Bounding an observable with 2-RDM conditions: one C–C π bond and two C–H σ bonds of 2-azabutadiene with its C1–H6 bond stretched to 1.25 Å

2-azabutadiene (C₃H₅N, SMILES C=CN=C, with its heavy atoms numbered from the left), with its C1–H6 bond stretched from 1.08 to 1.25 Å. Bond lengths in Å: C1–C2 1.33; C1–H5 1.07. We keep 6 electrons in 6 atom-centred combinations of RHF/cc-pVDZ orbitals, and freeze the other 24. They are 1 = sp(C1→H5), 2 = s(H5), 3 = sp(C1→H6), 4 = s(H6), 5 = p(C1), 6 = p(C2).

H = Σ h_pq E_pq + ½ Σ (pq|rs)(E_pq E_rs − δ_qr E_ps), where E_pq = a_p†a_q + b_p†b_q, and a and b annihilate up and down electrons. Our bounds are for this finite model, defined by these rounded integrals, with h_pq = h_qp, (pq|rs) = (qp|rs) = (rs|pq) and all others zero. Repulsion integrals under 2 were replaced by their mean field. All energies are in millihartree.
h11 = −2788, h22 = −2068, h33 = −2745, h44 = −2008, h55 = −2493, h66 = −1729, h12 = −408, h13 = −104, h14 = −50, h15 = 1, h16 = 5, h23 = −47, h24 = −33, h25 = 6, h26 = −3, h34 = −289, h36 = 1, h45 = 2, h46 = −3, h56 = −124
(11|11) = 823, (11|22) = 508, (11|33) = 634, (11|44) = 343, (11|55) = 597, (11|66) = 317, (22|22) = 804, (22|33) = 369, (22|44) = 241, (22|55) = 371, (22|66) = 231, (33|33) = 780, (33|44) = 460, (33|55) = 581, (33|66) = 315, (44|44) = 764, (44|55) = 342, (44|66) = 220, (55|55) = 580, (55|66) = 334, (66|66) = 608
(12|12) = 15, (13|13) = 60, (14|14) = 5, (15|15) = 65, (16|16) = 2, (23|23) = 8, (25|25) = 5, (34|34) = 13, (35|35) = 58, (36|36) = 2, (45|45) = 4, (56|56) = 7
(11|12) = 3, (11|13) = 16, (11|14) = 22, (11|23) = 5, (11|24) = −5, (11|34) = −26, (11|56) = −18, (22|12) = 25, (22|13) = 11, (22|14) = 14, (22|15) = −2, (22|23) = −30, (22|24) = −7, (22|25) = −2, (22|34) = −9, (22|56) = −5, (33|12) = −22, (33|13) = 23, (33|14) = 6, (33|15) = −2, (33|23) = 27, (33|24) = −3, (33|34) = −3, (33|56) = −17, (44|12) = −7, (44|13) = 18, (44|14) = −18, (44|23) = 17, (44|24) = −3, (44|34) = 14, (44|45) = −3, (44|56) = −5, (55|12) = −11, (55|13) = 4, (55|14) = 12, (55|23) = 14, (55|24) = −3, (55|34) = −14, (55|56) = −10, (66|12) = −5, (66|13) = −28, (66|14) = 7, (66|23) = 9, (66|24) = −2, (66|34) = −6, (66|56) = −12
(12|13) = 4, (12|23) = −4, (13|14) = −7, (13|23) = −5, (13|34) = 4, (13|56) = −6, (14|34) = −2, (15|16) = −7, (15|25) = 3, (15|35) = 27, (15|36) = −6, (15|45) = 3, (16|35) = −6, (25|35) = 3, (35|36) = −6, (35|45) = 2

We want two-sided bounds on A = n2, the number of electrons in s(H5), in the lowest singlet. Which conditions matter for it? The variational 2-RDM (two-electron reduced density matrix) lower bound, or bootstrap, is a semidefinite program. Its unknowns are the one- and two-body moments (expectation values), and it minimizes ⟨H⟩ under conditions that the true state meets. The moments that it finds, the minimizer, need not be those of any state. They can be taken real, and averaged over spin rotations. We start with the sum rules ⟨N⟩ = 6, ⟨E_pq N⟩ = 6⟨E_pq⟩ and ⟨S²⟩ = 0, and with ⟨O†O⟩ ≥ 0 for every O that removes two electrons (the P condition), adds two (Q) or moves one (G). To bound A, we minimize ⟨A⟩ or ⟨−A⟩ instead, with the ceiling ⟨H⟩ ≤ −9571.87, which is just above the energy of the trial state. At each step we try further conditions, going on to larger ones, up to a limit, if none gains much. We shortlist them by their results, and from that list keep the cheapest that narrows the range at least three quarters as much as the best. Tables also give the gain in the energy bound.

For orbital 1, say, α1 = a1†a1, β1 = b1†b1, α1′ = 1 − α1, n1 = E11, m1 = 2 − n1, q1 = n1 − 1, S1 is its spin, and s1 projects on single occupation. A configuration lists the number of electrons in each orbital. We compare with a trial state, here the lowest singlet eigenvector, at −9571.879. Its main configurations, with their weights rounded down, are 111111 23.4%, 201111 11.0%, 112011 8.9%, 111120 6.9%, 021111 6.1%, 110211 5.9%. Numbers are computed in floating point unless they are called proved. Proved bounds are rounded outwards. Unproved energies and gains can be off by 1 in their last digit, as we round them so that they add up. Working uses the printed numbers, an expectation value given without working uses the unrounded moments, and a 0 may be a small number rounded.

The trial state has ⟨A⟩ = 0.8830. Adding λA to H, made Hermitian, would change its energy by λ⟨A⟩ − ½χλ² to second order, with χ = 0.824 per hartree. So actual states with a small extra energy g can shift ⟨A⟩ by about √(2χg). P, Q and G bound the energy by −9577.135, which is g = 5.265 below the ceiling, and that suggests a range of ±0.0931. Diagonalizing H + λA for all λ shows that actual singlet states within that g shift it by −0.0927 and +0.0935 at most.

Step 1. The range is 0.7904 to 0.9760, a width of 0.1856. We always look at the end that is further from the trial state's value. Here that is the upper end, the minimizer of ⟨−A⟩. We show a few of the moments, rounded, in units of 10⁻⁴. We mostly pick ones that differ a lot from the trial state's, or that A or a test below depends on.
moment | meaning | trial state | minimizer
n2 | electrons in s(H5) | 8830 | 9760
q1 | excess electrons in sp(C1→H5) | 1167 | 247
q2 | excess electrons in s(H5) | −1170 | −240
S1·S2 | spin correlation of sp(C1→H5) and s(H5) | −4303 | −4445
S5·S6 | spin correlation of p(C1) and p(C2) | −4972 | −5015
E21 | an electron from sp(C1→H5) to s(H5) | 9748 | 9785
E31 | an electron from sp(C1→H5) to sp(C1→H6) | 195 | 209
Against the trial state, the minimizer changes the terms of H that move no electrons by −2.75. Among the others, it saves most on moving an electron from sp(C1→H5) to sp(C1→H6) (−1.42), then an electron from sp(C1→H5) to s(H5) (−1.31), then two electrons from sp(C1→H5) and sp(C1→H6) to p(C1) and p(C2) (−0.53).

In the first two steps we search separately for broken equations ⟨[H, E_pq]⟩ = 0, and may reserve a numbered test for one of them, even if other kinds of test promise more. To find the other numbered tests, we scan thousands of simple inequalities at the minimizer, and pick a few that it breaks, favouring short ones with a large estimated gain.

(1) An eigenstate's energy doesn't change to first order when s(H5) is rotated into sp(C1→H5), so ⟨[H, E12]⟩ = 0. We write out the commutator's largest terms, with the moments as plain numbers, and add the others last.
⟨[H, E12]⟩ = ⟨244 E21 − 285 E21m1 − 266 E21n2 + 60 E51E25 + 52 E31E23 + 265 E21q3 + 44 S1·S2 + …⟩ = 244(0.9785) − 285(0.4747) − 266(0.4748) + 60(−0.5195) + 52(−0.531) + 265(0.0845) + 44(−0.4445) + (−31.38) ≈ −110.16, which is impossible.

Erdahl's T2 condition is ⟨O†O + OO†⟩ ≥ 0 for any sum O of products of a creator followed by two annihilators. The three-body terms cancel.
(2) This tests the amplitude for moving two electrons from s(H5) and s(H6) to p(C1) and p(C2) with the T2 operators u = b1†a1a2, v = b4†a5a6 and w = b6†a2a6, writing (u,v) for ⟨u†v + vu†⟩.
(u,u) = ⟨α1β1′α2 + α1′β1α2′⟩ = ⟨β1 − α1β1 + α1α2 − β1α2⟩ = 5123 − 2159 + 5 − 2969 = 0
(v,v) = ⟨β4′α5α6 + β4α5′α6′⟩ = ⟨β4 − β4α5 − β4α6 + α5α6⟩ = 4585 − 2575 − 2011 + 5 = 4
(w,w) = ⟨α2α6β6′ + α2′α6′β6⟩ = ⟨β6 + α2α6 − α2β6 − α6β6⟩ = 4677 + 2302 − 2171 − 1321 = 3487
(u,v) = 0
(u,w) = ⟨a1†b6†b1a6⟩ = 139
(v,w) = ⟨−a5†b6†b4a2⟩ = −126
For O = 19u − 11v − w, (O,O) = 361(0) + 121(4) + 3487 − 418(0) − 38(139) + 22(−126) = −4083, which is impossible. The trial state gives 2951.

T1 is like T2, but for products of three annihilators. Braces limit O to some orbitals. Three sets in braces give the orbitals for each of O's three factors. We can ask that a few orbitals have a positive reduced density matrix, with only the electron numbers and spins that the other orbitals can complete. Its higher moments are new unknowns, shared with any other condition on those orbitals. A triangle inequality says that the probabilities of an occupation pattern on three spin orbitals and of its opposite have a nonnegative sum. The Brillouin conditions are ⟨[H, E_pq]⟩ = 0, which holds in any eigenstate.
A condition's cost is its number of Lagrange multipliers: one for an equation or inequality, and r(r + 1)/2 for each spin block with r rows, which makes 2034 for P, Q and G.
To search for good orbitals for a type of condition, we estimate the gains of many choices for the end that we look at, solve with up to three of the most promising, and list the best for that end. Other candidates may just take the orbitals of a numbered test. In all we solve with 14 conditions, and list 8.
condition | cost | energy gain | least ⟨A⟩ | greatest ⟨A⟩ | width
(1) alone | 1 | 0.000 | 0.8637 | 0.9025 | 0.0388
(2) with any coefficients | 6 | 0.362 | 0.7931 | 0.9727 | 0.1796
Brillouin conditions | 15 | 0.000 | 0.8743 | 0.8924 | 0.0181
T2 on {1,2,3,4}†{5,6}{5,6} | 146 | 1.195 | 0.8009 | 0.9644 | 0.1635
T1 on {1,2,3,4} | 220 | 1.418 | 0.8035 | 0.9625 | 0.1590
density matrices of {1,2,3}, {1,2,5} and {1,2,6} | 315 | 0.986 | 0.7993 | 0.9668 | 0.1675
T1 on {1,3,5}{2,4,6}{2,4,6} | 423 | 2.278 | 0.8135 | 0.9532 | 0.1397
all triangle inequalities | 440 | 0.003 | 0.7905 | 0.9759 | 0.1854
The Brillouin conditions close 0% of the energy gap, but 90% of the range. We keep (1) alone.

Step 2. We look at the upper end, the minimizer of ⟨−A⟩.
moment | meaning | trial state | minimizer
n2 | electrons in s(H5) | 8830 | 9025
q6 | excess electrons in p(C2) | −554 | −1089
E31 | an electron from sp(C1→H5) to sp(C1→H6) | 195 | 316
E21q6 | an electron from sp(C1→H5) to s(H5), times excess electrons in p(C2) | −566 | −1125
E65q3 | an electron from p(C1) to p(C2), times excess electrons in sp(C1→H6) | 680 | 1210

(3) An eigenstate's energy doesn't change to first order when p(C1) is rotated into p(C2), so ⟨[H, E65]⟩ = 0.
⟨[H, E65]⟩ = ⟨−276 E65 + 260 E65n6 + 232 E65m5 − 266 E65q3 − 63 E15E61 − 56 E35E63 − 280 E65q1 + …⟩ = −276(0.9255) + 260(0.3847) + 232(0.3856) − 266(0.121) − 63(−0.5047) − 56(−0.5172) − 280(0.0969) + 20.83 ≈ −43.69, which is impossible.

(4) This tests the amplitude for moving two electrons from sp(C1→H5) and s(H6) to p(C1) and p(C2) with the T1 operators u = a1a2a4, v = a2a5a6 and w = a1a5a6.
(u,u) = ⟨α1α2α4 + α1′α2′α4′⟩ = ⟨1 − α1 − α2 − α4 + α1α2 + α1α4 + α2α4⟩ = 5
(v,v) = ⟨α2α5α6 + α2′α5′α6′⟩ = ⟨1 − α2 − α5 − α6 + α2α5 + α2α6 + α5α6⟩ = 5
(w,w) = ⟨α1α5α6 + α1′α5′α6′⟩ = ⟨1 − α1 − α5 − α6 + α1α5 + α1α6 + α5α6⟩ = 2
(u,v) = ⟨−a5†a6†a4a1⟩ = 17
(u,w) = ⟨a5†a6†a4a2⟩ = −1
(v,w) = ⟨−a2†a1 + a2†a1α5 + a2†a1α6⟩ = −9
For O = 2u − 2v − w, (O,O) = 4(5) + 4(5) + 2 − 8(17) − 4(−1) + 4(−9) = −126, which is impossible. The trial state gives 28.9.

T2′ extends T2 by letting each of its two squares add its own single annihilators, on any of the same orbitals, to O.
We solve with 11 conditions, and list 7.
condition | cost | energy gain | least ⟨A⟩ | greatest ⟨A⟩ | width
(3) alone | 1 | 0.000 | 0.8671 | 0.8996 | 0.0325
(4) alone | 1 | 0.050 | 0.8637 | 0.9022 | 0.0385
Brillouin conditions | 15 | 0.000 | 0.8743 | 0.8924 | 0.0181
T1 on {1,5}{2,5}{4,6} | 126 | 0.517 | 0.8642 | 0.9019 | 0.0377
density matrices of {1,3,4} and {2,3,4} | 210 | 0.872 | 0.8654 | 0.9008 | 0.0354
T1 on {1,2,3,4} | 220 | 1.418 | 0.8664 | 0.8999 | 0.0335
T2′ on {1,3,4}†{1,3}{2,4} | 606 | 1.063 | 0.8655 | 0.9006 | 0.0351
We keep the Brillouin conditions.

Step 3. We look at the upper end, the minimizer of ⟨−A⟩.
moment | meaning | trial state | minimizer
n2 | electrons in s(H5) | 8830 | 8924
s4 | s(H6) singly occupied | 6078 | 6178
S1·S6 | spin correlation of sp(C1→H5) and p(C2) | −170 | −330
S3·S4 | spin correlation of sp(C1→H6) and s(H6) | −4537 | −4617
E31 | an electron from sp(C1→H5) to sp(C1→H6) | 195 | 181

(5) This tests the amplitude for moving two electrons from s(H5) to sp(C1→H6) and s(H6) with the T1 operators u = a3a4b4 and v = a2b2a4.
(u,u) = ⟨α3α4β4 + α3′α4′β4′⟩ = ⟨1 − α3 − α4 − β4 + α3α4 + α3β4 + α4β4⟩ = 10000 − 5362 − 4631 − 4631 + 2 + 3080 + 1542 = 0
(v,v) = ⟨α2β2α4 + α2′β2′α4′⟩ = ⟨1 − α2 − β2 − α4 + α2β2 + α2α4 + β2α4⟩ = 10000 − 4462 − 4462 − 4631 + 1431 + 2049 + 1953 = 1878
(u,v) = ⟨−a3†b4†b2a2⟩ = 124
For O = 20u − v, (O,O) = 400(0) + 1878 − 40(124) = −3082, which is impossible. The trial state gives 3564.

(6) This tests the spins and occupations of sp(C1→H6), s(H6) and p(C2) with the T2 operators u = b3†a3a4 and v = b6†a4a6.
(u,u) = ⟨α3β3′α4 + α3′β3α4′⟩ = ⟨β3 − α3β3 + α3α4 − β3α4⟩ = 5362 − 2284 + 2 − 3080 = 0
(v,v) = ⟨α4α6β6′ + α4′α6′β6⟩ = ⟨β6 + α4α6 − α4β6 − α6β6⟩ = 4710 + 2211 − 2043 − 1338 = 3540
(u,v) = ⟨a3†b6†b3a6⟩ = 173
For O = 20u − v, (O,O) = 400(0) + 3540 − 40(173) = −3380, which is impossible. The trial state gives 2629.

Doublet or quartet limits O to that spin.
We solve with 13 conditions, and list 7.
condition | cost | energy gain | least ⟨A⟩ | greatest ⟨A⟩ | width
(5) with any coefficients | 3 | 0.000 | 0.8744 | 0.8922 | 0.0178
T1 on {4}{2,3}{2,4} | 16 | 0.122 | 0.8745 | 0.8921 | 0.0176
(6) for every choice of orbitals | 120 | 0.232 | 0.8744 | 0.8921 | 0.0177
doublet T2 on {1,2,3,4}†{5,6}{5,6} | 136 | 1.199 | 0.8747 | 0.8914 | 0.0167
density matrix of {1,2,3,4} | 860 | 2.050 | 0.8770 | 0.8898 | 0.0128
T1 on {1,2,3,4,5} | 875 | 2.551 | 0.8771 | 0.8894 | 0.0123
T1 on {4,6}{1,3,4,5}{2,3,4,6} | 885 | 2.848 | 0.8765 | 0.8892 | 0.0127
We keep the density matrix of {1,2,3,4}.

Step 4. We look at the upper end, the minimizer of ⟨−A⟩.
moment | meaning | trial state | minimizer
n2 | electrons in s(H5) | 8830 | 8898
S1·S2 | spin correlation of sp(C1→H5) and s(H5) | −4303 | −4485
S1·S5 | spin correlation of sp(C1→H5) and p(C1) | 160 | 240
S2·S6 | spin correlation of s(H5) and p(C2) | 160 | 236
E31 | an electron from sp(C1→H5) to sp(C1→H6) | 195 | 188

(7) This tests the amplitude for moving two electrons from s(H5) and sp(C1→H6) to p(C1) and p(C2) with the T1 operators u = a1a2a3 and v = a1a5a6.
(u,u) = ⟨α1α2α3 + α1′α2′α3′⟩ = ⟨1 − α1 − α2 − α3 + α1α2 + α1α3 + α2α3⟩ = 10000 − 5562 − 4449 − 5356 + 15 + 2947 + 2408 = 3
(v,v) = ⟨α1α5α6 + α1′α5′α6′⟩ = ⟨1 − α1 − α5 − α6 + α1α5 + α1α6 + α5α6⟩ = 10000 − 5562 − 5284 − 4712 + 2967 + 2589 + 3 = 1
(u,v) = ⟨a5†a6†a3a2⟩ = 10
For O = u − v, (O,O) = 3 + 1 − 2(10) = −16, which is impossible. The trial state gives 5.2.

The stability condition is ⟨[O†, [H, O]]⟩ ≥ 0 for every combination O of the E_pq, which keeps N and S and so can't lower the energy.
We solve with 18 conditions, and list 10. From a long list like this one we also drop some at random, but never the best of all for that end.
condition | cost | energy gain | least ⟨A⟩ | greatest ⟨A⟩ | width
(7) alone | 1 | 0.074 | 0.8770 | 0.8897 | 0.0127
(7) with any coefficients | 3 | 0.074 | 0.8770 | 0.8896 | 0.0126
T2 on {1,2,3,4,5}†{6}{2,5,6} | 380 | 1.251 | 0.8777 | 0.8883 | 0.0106
density matrices of {1,5,6}, {2,5,6}, {3,5,6} and {4,5,6} | 420 | 0.802 | 0.8776 | 0.8887 | 0.0111
all triangle inequalities | 440 | 0.000 | 0.8770 | 0.8898 | 0.0128
T2′ on {1,5,6} | 606 | 0.208 | 0.8773 | 0.8895 | 0.0122
stability condition | 666 | 0.000 | 0.8770 | 0.8898 | 0.0128
quartet T2 on {1,2,3,4,5}†{1,4,5,6}{2,4,5,6} | 1275 | 2.004 | 0.8791 | 0.8869 | 0.0078
density matrices of {1,2,5,6} and {1,3,5,6} | 1720 | 2.876 | 0.8810 | 0.8850 | 0.0040
all of T1 | 2695 | 2.691 | 0.8806 | 0.8854 | 0.0048
We keep the density matrices of {1,2,5,6} and {1,3,5,6}.

For comparison, we add whole conditions to P, Q and G in place of ours.
condition | cost | energy gap | width | width with the Brillouin conditions too
all of T1 | 2695 | 0.681 | 0.0675 | 0.0060
all of T2′ | 30201 | 0.061 | 0.0214 | 0.0016

For the conditions that we kept, the Lagrange multipliers write A and −A as constants plus terms with nonnegative expectation values (sum-of-squares certificates, too long to print). Rounding them and the trial state, checking in exact arithmetic and rounding the result outwards proves 0.8810 ≤ ⟨A⟩ ≤ 0.8850.